The saturation field of the Kondo–Heisenberg model on the square lattice of staggered dimers

Spin-½ electrons move on an infinite two-dimensional lattice with sites A and B in each cell. Each site i also has a localized spin ½, labelled i′. Each cell's bonds, with the far end's cell offset in brackets, are of three types:
  α (dimers): A–B, with t = 1, J′ = 0.5
  β (between dimers): B–A(1,0), B–A(0,1), with t = 0.7, J′ = 0.24
  γ (between dimers): B–A(1,1), with t = 0.7, J′ = 0.24
Each site has four bonds.

  H = Σ_bonds [−t T_ij + J′ S_i′·S_j′] + Σ_sites J_K S_i·S_i′,

with T_ij = Σ_σ (c†_iσ c_jσ + h.c.) and S_i the spin at i. Here J_K = 1. There is n = 1 electron per site. A field adds −ω times the total Sᶻ. What is the least ω = ω_c at which the state with all spins up is a ground state?

Bounds are rounded outwards (lower ones down, upper ones up), and Lanczos's values of Δ up. Percentages come from the printed bounds.

A lower bound on ω_c. The polarized state cannot hop, and is an eigenstate of H with energy 0.4025 per site. If one flipped spin changes H by Δ, a dilute gas of them wins for ω < −Δ. Apply S⁻_A − S⁻_B, summed over the cells R with phase exp(ik·R) at k = (0, 0). Lanczos's recursion from this state has the diagonal elements −0.5, −537/1013, ≈−0.44375, ≈−0.57822, ≈−0.41211 and squared couplings 10.13, ≈11.289, ≈9.8794, ≈9.5457. Numbers marked ≈ are rounded from exact fractions, which the later steps use. Two vectors give Δ ≤ −3.6978, and further ones −5.1284, −5.7625 and −6.0713.
A larger basis has every configuration, up to translation, that H reaches in a few steps from a flip within one site. With 124 of them, the lowest Δ is about −6.292 at k = (0, 0), −5.857 at (0, π/2), −4.623 at (0, π), −4.999 at (2π/3, −2π/3), −4.741 at (2π/3, 2π/3), −4.462 at (π, π/2) and −3.806 at (π, π). At k = (0, 0) the proved bounds are:
steps | configurations | ω_c is at least
1 | 12 | 3.7067
2 | 28 | 5.1745
3 | 52 | 5.8099
4 | 84 | 6.1169
6 | 172 | 6.3977
9 | 364 | 6.5509
12 | 628 | 6.6113
The flip can also fall apart. A hole at k = (0, 0) changes H by at most −3.3500, and a distant down electron at k = (0, 0) by at most −3.3500, so ω_c ≥ 6.7, which is better.

An upper bound. Spread the terms of one cell of H − ωSᶻ over equivalent places in a cluster operator h, or in several (I, II, …). The whole is then a positive sum of symmetric copies of these, so if all spins up is lowest in each, it is an exact ground state. The table has the least ω for which this was proved, with each type of term's total shared equally and with the shares optimized. In equal sharing, each of several clusters counts once for every symmetric copy that it has per cell. All sites are equivalent. Sites are named by position, so B10 is site B of cell (1,0).
row | sites | bonds | equal weights | optimized | excess over 6.7 | seconds
(a) | A00 B00; B00 A11; B00 A01 | 1α; 1γ; 1β | 8.521 | 6.726 | 0.39% | 0.2
(b) | A00 B00 A01; A00 B00 A11 | 1α 1β; 1α 1γ | 7.497 | 6.717 | 0.25% | 0.3
(c) | B00 A01 B01 A11 | 1α 2β 1γ | 6.777 | 6.713 | 0.19% | 0.5
(d) | A00 B00 A01 A11 | 1α 1β 1γ | 7.946 | 6.713 | 0.19% | 0.6

Row (a), with sites numbered from 1 as listed, has bonds α 12 in I, γ 12 in II and β 12 in III. At ω = 6.73, take
  h on I = −T_12 + 0.42(S_1·S_1′ + S_2·S_2′)/2 + 0.5 S_1′·S_2′ − 4.223(Sᶻ_1 + Sᶻ_2)/2 − 3.312(Sᶻ_1′ + Sᶻ_2′)/2.
  h on II = −0.7 T_12 + 0.526(S_1·S_1′ + S_2·S_2′)/2 + 0.24 S_1′·S_2′ − 3.079(Sᶻ_1 + Sᶻ_2)/2 − 3.38(Sᶻ_1′ + Sᶻ_2′)/2.
  h on III = −1.4 T_12 + 1.054(S_1·S_1′ + S_2·S_2′)/2 + 0.48 S_1′·S_2′ − 6.158(Sᶻ_1 + Sᶻ_2)/2 − 6.768(Sᶻ_1′ + Sᶻ_2′)/2.
All spins up has −3.5375, −3.038 and −6.0795. With Sᶻ lower by ½, 1, 3/2, … the lowest levels exceed that by about 0.003, 0.001, 1.10, 1.16, 3.20, 3.32, 5.43, 7.54 on I; 0.004, 0.001, 1.37, 1.44, 2.92, 3.38, 4.92, 6.46 on II; 0.008, 0.002, 2.74, 2.88, 5.84, 6.77, 9.85, 12.93 on III. So ω_c ≤ 6.73. The table's 6.726 has a separate certificate, not shown, with less rounded coefficients.

Rows (c) and (d) tie for best, and equal weights reach only 6.777. Result: 6.7 ≤ ω_c ≤ 6.713. So no larger complex can lie more than 0.013 per flip below the best of the trial states. The upper bound comes from row (c), by a separate certificate that is not shown.